Is there a gap in a qubit chain with the moves 0011 ↔ 1010 and 0111 ↔ 1101?

Each site of an infinite chain has the states |0⟩, |1⟩, and H = Σhᵢ, where hᵢ acts on 4 consecutive sites as P₁ + P₂ + P₃, with orthogonal projectors on
P₁: |0011⟩ − 2|1010⟩
P₂: 2|0111⟩ − |1101⟩
P₃: the span of |0000⟩, |1100⟩
Bound Δ, the infimum of the positive spectrum over all finite defects and domain walls between zero-energy states.

All bounds are rounded outwards (lower ones down, upper ones up). The percentage width comes from the printed bounds, as does the percentage after “at least”, which is rounded down.

The moves conserve the count N(1). Up to period 3, the repeating patterns on which no term acts are 1 and 001.

Upper bounds. H maps a finite defect in such patterns only to other shapes and positions of it, and any positive level among these is at least Δ (z is the Bloch phase per step, tried at ±1). A search of hundreds of defects for low levels gave these examples:
- …111 000001 100100… and …111 0001010 001001… form a closed class, which stays in place. On it 5H = [[21,−2], [−2,9]]. Here the lowest level is (15 − 2√10)/5 ≤ 1.736.
- …111 00001 100100… and …111 001010 001001… form a closed class, which stays in place. On it 5H = [[16,−2], [−2,9]]. Here the lowest level is (25 − √65)/10 ≤ 1.694.
- …111 0 111… only hops, in steps of 2. On it 5H = 5 − 2z − 2z⁻¹. At z = 1 this is 1/5.

On 5 sites, h₁+h₂ splits the strings on which it acts into connected classes:
00000: 2
00001 (and 5 more with this spectrum): 1
00011 01010 (and 3 more with this spectrum): [[1,−2], [−2,4]]/5, eigenvalues 0, 1
00111 01101 10101 (and 1 more with this spectrum): [[5,−2,−2], [−2,1,0], [−2,0,4]]/5, eigenvalues 0, 3/5, 7/5

On 7 sites, h₁+h₂+h₃+h₄ has these lowest classes:
0000111 0001101 0010101 0101001: [[10,−2,−2,0], [−2,2,0,−2], [−2,0,4,0], [0,−2,0,4]]/5, characteristic polynomial 125x⁴ − 500x³ + 600x² − 240x + 16, eigenvalues 0.0826, 0.686, 1.02, 2.21
the 11 strings connected to 0001111: eigenvalues 0.000804, 0.412, 0.574, 0.626, …
the 10 strings connected to 0010111: eigenvalues 0.000501, 0.0309, 0.373, 0.752, …
0011100 0100110 0110100 1000110 1010100: [[10,0,−2,0,−2], [0,1,−2,0,0], [−2,−2,5,0,0], [0,0,0,1,−2], [−2,0,0,−2,8]]/5, characteristic polynomial (x − 1)(625x⁴ − 2500x³ + 2525x² − 250x + 4), eigenvalues 0.0199, 0.0888, 1, 1.53, …
0011111 0110111 0111101 1010111 1011101 1100111 1101101 1110101: [[5,−2,0,−2,0,0,0,0], [−2,5,−2,0,0,0,0,0], [0,−2,5,0,0,0,−2,0], [−2,0,0,8,−2,0,0,0], [0,0,0,−2,5,0,0,−2], [0,0,0,0,0,10,−2,−2], [0,0,−2,0,0,−2,2,0], [0,0,0,0,−2,−2,0,5]]/5, characteristic polynomial (x − 1)(25x² − 50x + 17)(625x⁵ − 3750x⁴ + 7925x³ − 6900x² + 2160x − 128), eigenvalues 0.0763, (5 − 2√2)/5, 0.506, 1, …

Lower bounds. Let εₘ be the least nonzero level of m consecutive terms with open ends. Terms more than 3 apart commute, so their products are ≥ 0, and ‖h‖ ≤ 1. Squaring the block and adding its translates, as Knabe did, then gives Δ ≥ (mεₘ − 3²)/(m − 3), which no length below makes positive. More flexibly, a semidefinite program makes Σᵢⱼhᵢhⱼ/(m − |i − j|) − γΣhᵢ/m + Y⊗1 − 1⊗Y ≥ 0 on the block, where Y acts on the excited states of m − 1 terms, within each class of strings that they connect. Over all translates Y cancels and only distant products are missing, so H² ≥ γH and Δ ≥ γ.
m | largest matrix | εₘ ≥ | in the class of | unknowns in Y | γ | seconds
4 | 11 | 0.000501 | 0010111 | 68 | fails (≈ −0.97) | 0.06
5 | 20 | 0.000500 | 00010111 | 288 | fails (≈ −0.58) | 0.1
6 | 39 | 0.000546 | 000101111 | 1068 | fails (≈ −0.17) | 0.6
7 | 73 | 0.000555 | 0001011110 | 3919 | 0.199999 | 8
8 | 140 | 0.00225 | 00001111110 | – | not run | 0.2
9 | 263 | 0.00227 | 000001111110 | – | not run | 0.5

What mattered at m = 7. Each version of that inequality is limited by a worst block state (uncertified), whose products at distance 0, 1, … add up to about the best γ, in units of its energy. With Y = 0 it has ≈0, 51, <1, 1, 48, ≈0, ≈0% of its energy on successive terms, whereas Y forces equal shares.
version | % of its energy in the leading parts of h | products by distance | γ
Y = 0 | P₂: 51, P₃: 48, P₁: 1 | 1.000, 0.051, −0.079, −1.594, 0.0003, ≈0, ≈0 | none
no products beyond distance 3 | P₂: 46, P₁: 33, P₃: 21 | 1.000, 0.045, −0.374, −0.528 | 0.142
full | P₂: 100 | 1.000, ≈0, −0.800, ≈0, ≈0, ≈0, ≈0 | 0.199999

So 0.199999 ≤ Δ ≤ 1/5, a width of under 0.001% of the upper bound. The level ε₉ ≤ 0.00228, with <1, 30, 6, 44, 7, 12, 1, ≈0, ≈0% of its energy on successive terms, lies at least 98% below Δ: the ends put it inside the bulk gap.